A spin-1 Coulomb problem with Weyl spin–orbit coupling, in a Zeeman field

In effective atomic units, H = ½p² + 0.6S·p − S_z − 1/r, with spin-1 matrices S. Enclose E, the lowest level with J_z = L_z + S_z = 1, in the 3D continuum.

Bounds are rounded outwards (lower ones down, upper ones up). Gaps and percentages come from the printed numbers.

Without the attraction, H₀ has the lowest band ½p² − √((0.6p_x)² + (0.6p_y)² + (0.6p_z − 1)²). At its minimum the spin lies along the field, and the energy is E₀ = −0.6²/2 − 1 = −1.18.

Absorbing the coupling into a matrix gauge field costs at most (0.36 + 0.36)/2, so the diamagnetic inequality gives E ≥ −0.5 − 0.36 − 1 = −1.86. Giving 0.31p² to the attraction puts its lowest level in this sector, n = 1, at −0.5/0.62. Then the band of H₀ − 0.31p² starts at −0.6²/0.76 − 1 = −28/19. Together, E ≥ −2.2802. From above, the trial function e^(−λr) with nℓ, m, spin = 1s, 0, +1 has ⟨H⟩ = 0.5λ² − λ − 1, and λ = 1 gives E ≤ −1.5.

To prove E ≥ ε, show that H − ε has no negative eigenvalue. For a share t of the kinetic energy, write H − ε = [t(p² + λ²)/2 − 1/r] + W. The bracket is diagonal in the Sturmians, which are Coulomb functions with the common exponent λ and ⟨1/r⟩ = 1, here times i^ℓ. Its entries are tλn − 1, with n = radial nodes + ℓ + 1, so only the first few are negative. If W ≥ 0, then W ≥ WP(PWP)⁻¹PW for any projector P (Aronszajn), and with P on a few Sturmians that leaves a finite matrix. For one function φ, with w = ⟨s, Wφ⟩ on each Sturmian s, the determinant changes sign, so that one negative eigenvalue is lifted, if ⟨φ, Wφ⟩ + Σw²/(tλn − 1) < 0. Sturmians left out of a table have w = 0.

Take t = 0.56, λ = 1.3 and ε = −1.91. Then the band of H₀ − 0.28p² starts at −0.6²/0.88 − 1 = −31/22. That is at least ε + tλ²/2 = −1.4368, so W ≥ 0. For the single Sturmian φ with nℓ, m, spin = 1s, 0, +1,
  Wφ = [0.572/r + 1.065 + 0.6S·p − S_z]φ.
The table has each operator's element between s and φ at λ = 1. By scaling, w is their sum with the weights 1.065/1.3 ≈ 0.81923, 0.6 and −1/1.3 ≈ −0.76923, plus 0.572 for s = φ.
s (nℓ, m, spin) | overlap | S·p | S_z | w | tλn − 1 | w²/(tλn − 1)
1s, 0, +1 | 1 | 0 | 1 | 0.62200 | −0.272 | −1.4224
2s, 0, +1 | −√2/2 | 0 | −√2/2 | −0.035355 | 0.456 | 0.00274
2p, 1, 0 | 0 | −√2/2 | 0 | −0.42426 | 0.456 | 0.39473
2p, 0, +1 | 0 | √2/2 | 0 | 0.42426 | 0.456 | 0.39473
The last column and ⟨φ, Wφ⟩ = 0.62200 add up to −0.0082 < 0. That lifts the bracket's only negative entry, so E ≥ −1.91.

A mixture φ = Σ c·s does better, at t = 0.53, λ = 1.2 and ε = −1.779. Then the band of H₀ − 0.265p² starts at −0.6²/0.94 − 1 = −65/47. That covers ε + tλ²/2 = −1.3974. With ⟨X⟩ for ⟨s, Xφ⟩ at λ = 1.2,
  w = ⟨s, Wφ⟩ = 0.564·n·c + 1.059⟨1⟩ + 0.6⟨S·p⟩ − ⟨S_z⟩.
s (nℓ, m, spin) | c | ⟨1⟩ | ⟨S·p⟩ | ⟨S_z⟩ | w | tλn − 1 | w²/(tλn − 1)
1s, 0, +1 | 8 | 6.6667 | −2.1213 | 6.6667 | 3.6326 | −0.364 | −36.252
2s, 0, +1 | 0 | −4.7140 | 0 | −4.7140 | −0.27813 | 0.272 | 0.28440
2p, 1, 0 | 1 | 1.66667 | −5.65685 | 0 | −0.50111 | 0.272 | 0.92320
2p, 0, +1 | −2 | −3.33333 | 5.65685 | −3.33333 | 0.94144 | 0.272 | 3.2585
3s, 0, +1 | 0 | 0 | 1.22474 | 0 | 0.73484 | 0.908 | 0.59470
3p, 1, 0 | 0 | −0.83333 | 0 | 0 | −0.88250 | 0.908 | 0.85772
3p, 0, +1 | 0 | 1.66667 | 0 | 1.66667 | 0.098334 | 0.908 | 0.0106
3d, 2, −1 | 0 | 0 | −1.4142 | 0 | −0.84852 | 0.908 | 0.79294
3d, 1, 0 | 0 | 0 | 2.0000 | 0 | 1.2000 | 0.908 | 1.5859
3d, 0, +1 | 0 | 0 | −1.7321 | 0 | −1.0393 | 0.908 | 1.1896
Here Σ cw = 26.68 and the last column sums to −26.75. Their total is negative, so E ≥ −1.779.

Now P takes all Sturmians with n ≤ N. The upper bound is Rayleigh–Ritz's in the same shells, with its own λ, and both are checked in interval arithmetic.
N | functions | λ | t | lower | upper | gap/binding | seconds, given λ
1 | 1 | 1.3 | 0.56 | −1.91 | −1.50 | 0.73 | 0.009
2 | 4 | 1.3 | 0.49 | −1.774 | −1.708 | 0.12 | 0.009
3 | 10 | 1.5 | 0.39 | −1.7433 | −1.7367 | 0.012 | 0.009
5 | 31 | 1.5 | 0.39 | −1.739790 | −1.739740 | 8.9e-5 | 0.01
7 | 64 | 1.2 | 0.51 | −1.73976491 | −1.73976456 | 6.3e-7 | 0.01
The binding energy obeys 0.55976456 ≤ E₀ − E ≤ 0.55976491, and relative gaps use its lower end. The earlier lower bounds fall short of the best upper one by 21% (diamagnetic inequality), 96.5% (shared kinetic energy), 30% (one-function projection) and 7.0% (mixture).

Perturbation theory from −1/2 adds −1 at first order, and −0.36 (ℓ = 1) at second order. Its total, −1.860, is below the best lower bound by 21% of the binding energy.

Keeping only the lowest angular momenta, at N = 5 and the same λ, with t searched afresh:
max ℓ | its weight in ψ at N = 7 (uncertified) | lower | upper
0 | 0.7482 | −1.91 | −1.49
1 | 0.2280 | −1.773 | −1.715
2 | 0.0224 | −1.7417 | −1.7383
3 | 0.0013 | −1.739852 | −1.739675

The best Ritz function's moments (uncertified), with the first trial's in brackets, are ⟨1/r⟩ ≈ 1.07 (1.00), ⟨r⟩ ≈ 1.38 (1.50), ⟨S·p⟩ ≈ −0.785 (0) and ⟨S_z⟩ ≈ 0.968 (1.00).

Other levels, bounded the same way:
sector | level | lower | upper | level − E ≥ | ≤
J_z = 0 | 1 | −1.35580 | −1.35579 | 0.38396 | 0.38398
J_z = 2 | 1 | −1.33446 | −1.33445 | 0.40530 | 0.40532
J_z = −1 | 1 | −1.25338 | −1.25336 | 0.48638 | 0.48641

Varying the Zeeman field:
Zeeman field | E₀ | binding at least | at most
0 | −0.18 | 0.63760 | 0.63763
0.5 | −0.68 | 0.58245 | 0.58249
1 | −1.18 | 0.55976 | 0.55977
2 | −2.18 | 0.53893 | 0.53894
4 | −4.18 | 0.52318 | 0.52319